Necessary and sufficient conditions for the finite-range well (1 − 2r²)² to bind

In the continuum in three dimensions, H = −∇² − g v(r) (ħ = 1, mass ½), with v(r) = (1 − 2r²)² for r < 1 and v = 0 beyond. For angular momenta ℓ = 0, 1, 3, 4, 6, 7 and 8, bound the coupling at which the first bound state appears.

Bounds and their coefficients are rounded outwards (lower bounds down, sufficient couplings up). The table of lower bounds and the errors come from the printed numbers.

With t = ln r and λ = ℓ + ½, a sector binds exactly when some w(t), which stands for √r times the radial function, has ∫(w′² + λ²w²) dt < g∫q w² dt, where q = r²v. Hölder's inequality and the sharp Sobolev inequality on the line then require g^p I(p) ≥ C(2λ)^(2p−1), with I(p) = ∫q^p dt and C = p^p Γ(p)²/((p − 1)^(p−1) Γ(2p)) (Glaser–Martin–Grosse–Thirring). p = 1 is Bargmann's condition.

I(1) = ∫₀¹ [r − 4r³ + 4r⁵] dr = 1/2 − 1 + 2/3 = 1/6 ≈ 0.166667, so g ≥ 12λ
I(2) = ∫₀¹ [r³ − 8r⁵ + 24r⁷ − 32r⁹ + 16r¹¹] dr = 1/4 − 4/3 + 3 − 16/5 + 4/3 = 1/20 = 0.05, so g ≥ 10.327λ^(3/2)
I(3) = ∫₀¹ [r⁵ − 12r⁷ + 60r⁹ − 160r¹¹ + 240r¹³ − 192r¹⁵ + 64r¹⁷] dr = 1/6 − 3/2 + 6 − 40/3 + 120/7 − 12 + 32/9 = 2/63 ≈ 0.0317460, so g ≥ 6.0983λ^(5/3)
I(4) = ∫₀¹ [r⁷ − 16r⁹ + 112r¹¹ − 448r¹³ + 1120r¹⁵ − 1792r¹⁷ + 1792r¹⁹ − 1024r²¹ + 256r²³] dr = 1/8 − 8/5 + 28/3 − 32 + 70 − 896/9 + 448/5 − 512/11 + 32/3 = 19/792 ≈ 0.0239899, so g ≥ 4.3599λ^(7/4)
I(6) = ∫₀¹ [r¹¹ − 24r¹³ + 264r¹⁵ − 1760r¹⁷ + 7920r¹⁹ − 25344r²¹ + 59136r²³ − 101376r²⁵ + 126720r²⁷ − 112640r²⁹ + 67584r³¹ − 24576r³³ + 4096r³⁵] dr = 1/12 − 12/7 + 33/2 − 880/9 + 396 − 1152 + 2464 − 50688/13 + 31680/7 − 11264/3 + 2112 − 12288/17 + 1024/9 = 43/2652 ≈ 0.0162142, so g ≥ 2.9656λ^(11/6)
p → ∞ is Hardy's bound. q peaks at r = 1, and q ≤ 1 gives g ≥ λ².

The resulting lower bounds on g are:
ℓ | p = 1 | 2 | 3 | 4 | 6 | ∞
0 | 6.00 | 3.65 | 1.92 | 1.29 | 0.832 | 0.250
1 | 18.0 | 18.9 | 11.9 | 8.86 | 6.23 | 2.25
3 | 42.0 | 67.6 | 49.2 | 39.0 | 29.4 | 12.2
4 | 54.0 | 98.5 | 74.7 | 60.6 | 46.7 | 20.2
6 | 78.0 | 171 | 138 | 115 | 91.7 | 42.2
7 | 90.0 | 212 | 175 | 148 | 119 | 56.2
8 | 102 | 255 | 215 | 184 | 149 | 72.2

Martin's s-wave condition is g² ∫v dr ∫r²v dr ≥ 1. Here ∫v dr = 1 − 4/3 + 4/5 = 7/15 ≈ 0.466667 and ∫r²v dr = 1/3 − 4/5 + 4/7 = 11/105 ≈ 0.104762, so g ≥ 4.52.

Any trial w gives a sufficient coupling, the left side's integral over the right's. Calogero's has a kink at r = R, and the Sobolev optimizers are smooth.
ℓ = 0: √min(r/R, R/r) with R = 0.92 gives 1/0.10855, or 9.22. √sech(ln(r/0.62)) gives (3π/8)/0.139342, or 8.46.
ℓ = 1: min(r/R, R/r)^(3/2) with R = 0.95 gives 3/0.078470, or 38.3. √sech(3 ln(r/0.89)) gives (9π/8)/0.0935934, or 37.8.
ℓ = 3: min(r/R, R/r)^(7/2) with R = 0.96 gives 7/0.063135, or 110.9. √sech(7 ln(r/0.94)) gives (21π/8)/0.0784740, or 105.1.
ℓ = 4: min(r/R, R/r)^(9/2) with R = 0.96 gives 9/0.058752, or 154. √sech(9 ln(r/0.94)) gives (27π/8)/0.0751408, or 141.2.
ℓ = 6: min(r/R, R/r)^(13/2) with R = 0.96 gives 13/0.051804, or 251. √sech(13 ln(r/0.95)) gives (39π/8)/0.0691338, or 221.6.
ℓ = 7: min(r/R, R/r)^(15/2) with R = 0.96 gives 15/0.048926, or 307. √sech(15 ln(r/0.95)) gives (45π/8)/0.0664112, or 266.1.
ℓ = 8: min(r/R, R/r)^(17/2) with R = 0.96 gives 17/0.046344, or 367. √sech(17 ln(r/0.95)) gives (51π/8)/0.0637939, or 314.0.

A validated node count gives the true thresholds, and relative errors are measured from the middle of its interval. The table has them for the better upper bound and for the best finite p above. Its last columns share out the latter's loss, unless that is negligible, between the two inequalities, in the true state (uncertified).
ℓ | between | upper bound's error | p | its error | Hölder's share | Sobolev's
0 | 8.209 and 8.210 | 3.1% | 1 | 27% | 59% | 41%
1 | 34.82 and 34.83 | 8.5% | 2 | 46% | 89% | 11%
3 | 101.42 and 101.43 | 3.6% | 2 | 33% | 84% | 16%
4 | 137.99 and 138.00 | 2.3% | 2 | 29% | 85% | 15%
6 | 219.04 and 219.05 | 1.2% | 2 | 22% | 86% | 14%
7 | 263.71 and 263.72 | 0.90% | 2 | 20% | 87% | 13%
8 | 311.14 and 311.15 | 0.92% | 2 | 18% | 88% | 12%